Proving the ground-state spin of a seven-site cluster with 18 bonds as a hopping varies

The seven sites have one orbital each, and the 18 bonds are 1–2–…–7, 1–3, 1–4, 1–6, 1–7, 2–4, 2–5, 2–6, 2–7, 3–5, 4–6, 4–7 and 5–7. The Hamiltonian is H = −t Σ hᵢⱼ + U Σ nᵢ↑nᵢ↓, where hᵢⱼ = Σσ (c†ᵢσ cⱼσ + h.c.) hops along a bond. Here t = −1 and U = 8, so energies are in units of |t|.

Let H(λ) be this Hamiltonian with the hopping on 1–6 multiplied by λ. E(S) is the finite model's lowest energy with six electrons and total spin S. Which spin is lowest at each point of 0.2 ≤ λ ≤ 2.4?

Lower bounds are rounded down, intervals where the spin is proved are rounded inwards, and those that contain a crossing outwards. Percentages come from the printed intervals.

Values on a grid prove nothing in between, but each E is a minimum of functions linear in λ, and so is concave. It therefore lies above the chord through any two lower bounds, between their points, and below the straight line ⟨H(λ)⟩ of any one trial state, whose slope is that state's hopping energy on the scaled bonds per unit λ. The lower bounds below come from verified Cholesky factorizations (the numbers of multiplets are 588 for S = 1 and 140 for S = 2; 2.1 s in all), and the lines from the lowest state at each point, rounded upwards.

λ | E(1) ≥ | line above E(1) | E(2) ≥ | line above E(2) | other spins ≥
0.2 | −5.4220 | −5.4894 + 0.3379λ | −5.3112 | −5.2674 − 0.2187λ | −5.1180
0.46 | −5.3705 | −5.3948 + 0.053λ | −5.3722 | −5.2569 − 0.2503λ | −5.0860
0.5 | −5.3693 | −5.3738 + 0.0094λ | −5.3823 | −5.2545 − 0.2554λ | −5.0844
1 | −5.4678 | −5.1157 − 0.352λ | −5.5285 | −5.1918 − 0.3366λ | −5.2071
1.5 | −5.7074 | −4.7712 − 0.624λ | −5.7379 | −4.9272 − 0.5404λ | −5.3532
1.68 | −5.8323 | −4.5389 − 0.7698λ | −5.8472 | −4.7077 − 0.6782λ | −5.4649
1.8 | −5.9314 | −4.3437 − 0.8819λ | −5.9345 | −4.5363 − 0.7767λ | −5.5599
1.85 | −5.9766 | −4.2579 − 0.929λ | −5.9744 | −4.4625 − 0.8171λ | −5.6024
2 | −6.1260 | −4.0063 − 1.0598λ | −6.1058 | −4.2389 − 0.9333λ | −5.7392
2.4 | −6.6036 | −3.469 − 1.306λ | −6.5342 | −3.6613 − 1.1969λ | −6.1642

The lines above E(2) from λ = 1 and 1.5 meet at λ ≈ 1.29833, at a height of −5.6288. The nearest rival chord, under E(1), is at −5.6108 there and clears both ends too, so S = 2 on that whole interval. Between λ = 1.85 and 1.8, the chord under E(2) minus the line −4.2579 − 0.929λ above E(1) goes from 0.00215 to −0.0044, which gives S = 1 from 1.85 down to 1.834. Between λ = 1.8 and 1.85, the chord under E(1) minus the line −4.5363 − 0.7767λ above E(2) goes from 0.00296 to −0.003405, which gives S = 2 from 1.8 up to 1.823. The points were chosen one at a time, each near the middle of a long stretch that was still open. Using every interval's chords and the lines from its two ends, they decide this much:

point added | proved | share of the range left open
0.2 and 2.4 | S = 1 on (0.2, 0.32) and (2.31, 2.4) | 90%
1 | S = 1 on (0.2, 0.38) and (2.29, 2.4); S = 2 on (0.79, 1.12) | 72%
1.5 | S = 1 on (0.2, 0.38) and (2.24, 2.4); S = 2 on (0.79, 1.56) | 50%
2 | S = 1 on (0.2, 0.38) and (1.94, 2.4); S = 2 on (0.79, 1.6) | 34%
0.5 | S = 1 on (0.2, 0.44) and (1.94, 2.4); S = 2 on (0.48, 1.6) | 17%
1.8 | S = 1 on (0.2, 0.446) and (1.902, 2.4); S = 2 on (0.471, 1.647) and (1.702, 1.815) | 7.6%
1.85 | S = 1 on (0.2, 0.446) and (1.834, 2.4); S = 2 on (0.471, 1.647) and (1.702, 1.823) | 4.1%
1.68 | S = 1 on (0.2, 0.446) and (1.834, 2.4); S = 2 on (0.471, 1.823) | 1.6%
0.46 | S = 1 on (0.2, 0.453) and (1.834, 2.4); S = 2 on (0.457, 1.823) | 0.68%

The triplet and the quintet cross somewhere in 0.453 ≤ λ ≤ 0.457. At λ = 0.46 their lines' slopes are 0.053 and −0.2503, so raising λ favours the quintet. The quintet and the triplet cross somewhere in 1.823 ≤ λ ≤ 1.834. At λ = 1.85 their lines' slopes are −0.8171 and −0.929, so raising λ favours the triplet.